Free energy of the spin-½ XYZ model on the edge-decorated honeycomb lattice at T = 10

The infinite edge-decorated honeycomb lattice has sites A to E in each cell (x,y). The bonds are A–B, A–C, A–E(0,−1), B–D(−1,0), C–D, D–E and their translates, where a bare letter means cell 0. Each site has Pauli matrices X, Y, Z, and H is the sum of −XᵢXⱼ − 2 YᵢYⱼ − 3 ZᵢZⱼ over bonds. Bound f = −T ln tr e^(−H/T) per site.

Bounds are rounded outwards (lower ones down, upper ones up). Gaps and their scale Δ come from the printed numbers, and Δ is rounded up.

Cover the lattice with copies of a tile of N sites. The product of their Gibbs states gives Nf ≤ −T ln tr e^(−H_tile/T) + ⟨cut bonds⟩ (Gibbs–Bogoliubov). For a lower bound, put bonds related by H's symmetries in one class, and divide each coupling in the tile by the share of its class that the tiles keep. H is then the mean of that tiling's symmetric images, and as f is concave in H, Nf is at least the scaled tile's free energy.

The tile 1 = A, 2 = B, 3 = C, 4 = D, 5 = E has the trace 2e^(1.26) + 2e^(0.88) + 2e^(0.80) + 2e^(0.64) + 2e^(0.58) + … ≈ 41.116, and the cut bonds average zero, so f ≤ −7.4327. Scaling 1–2, 1–3, 3–4, 4–5 by 3/2 makes the trace 2e^(1.89) + 2e^(1.32) + 2e^(1.19) + 2e^(0.96) + 2e^(0.87) + … ≈ 54.26, so f ≥ −7.9876.

These are the bounds from the most compact tiles found, with times that leave out that search.
N | bonds kept | f ≥ | f ≤ | time
5 | 4 of 6 | −7.9876 | −7.4327 | 0.02 s
10 | 9 of 12 | −7.8856 | −7.4931 | 0.6 s

Now order the sites by y, then x, then letter. Give each a shield, a few earlier sites, and let h be its bonds to earlier sites. By strong subadditivity, f is at least the mean over sites of ⟨h⟩ − T[S(site and shield) − S(shield)]. Each term alone is at least −T ln λmax(R), where R is e^(−h/T) traced over the site.
A has the earlier neighbour E(0,−1), and R = 2.131. Its shield then grows by D(−1,0), E(1,−1), E(−1,0), E(2,−1).
B has the earlier neighbours A, D(−1,0), and R has eigenvalues 2.000, 2.176, 2.385, 2.511.
C has the earlier neighbour A, and R = 2.131. Its shield then grows by E(1,−1), E(−1,0), E(2,−1), E(−2,0).
D has the earlier neighbour C, and R = 2.131. Its shield then grows by E(1,−1), E(−1,0), E(2,−1), E(−2,0).
E has the earlier neighbour D, and R = 2.131. Its shield then grows by E(−1,0), E(2,−1), E(1,−1), E(−2,0).
So −2 ln(2.131 × 2.511 × 2.131 × 2.131 × 2.131) gives f ≥ −7.90. The Markov entropy decomposition instead minimizes that mean over density matrices that agree wherever their images under H's symmetries overlap, with shields grown to k sites. Its gap to the best tiling's f ≤ −7.4931 is given relative to Δ = 0.760, the most that the best lower bound lets f lie below −T ln 2.
k | unknown averages | f ≥ | gap/Δ | time
1 | 6 | −7.7768 | 37% | 0.2 s
2 | 18 | −7.6908 | 26% | 0.1 s
3 | 90 | −7.6907 | 26% | 0.2 s
4 | 339 | −7.6906 | 26% | 0.7 s
5 | 1248 | −7.6906 | 26% | 7 s

These are some uncertified averages in the density matrices that attain those bounds, with a dash where none of them holds the sites.
average | k = 1 | k = 2 | k = 5
⟨XX⟩ on A, B | 0.035 | 0.042 | 0.042
⟨YY⟩ on A, B | 0.176 | 0.168 | 0.168
⟨ZZ⟩ on A, B | 0.313 | 0.272 | 0.272
⟨ZZ⟩ on A, D(−1,0) | 0.721 | 0.081 | 0.079
⟨ZZ⟩ on E(0,−1), D(−1,0) | – | 0.028 | 0.022
⟨ZZ⟩ on C, E(1,−1) | – | 0.025 | 0.006
⟨ZZ⟩ on A, E(1,−1) | – | 0.069 | 0.002
⟨ZZ⟩ on E, E(−1,0) | – | 0.020 | 0.001

For comparison, the high-temperature series −T ln 2 − (42/5)T⁻¹ + (36/5)T⁻² + (196/5)T⁻³ is no bound. It is set beside the bounds on f here.
T | k = 3 ≥ | tiles ≤ | series
40 | −27.932 | −27.879 | −27.931
20 | −14.264 | −14.162 | −14.260
10 | −7.691 | −7.493 | −7.660
5 | −4.814 | −4.443 | −4.544
5/2 | −3.875 | −3.247 | −1.432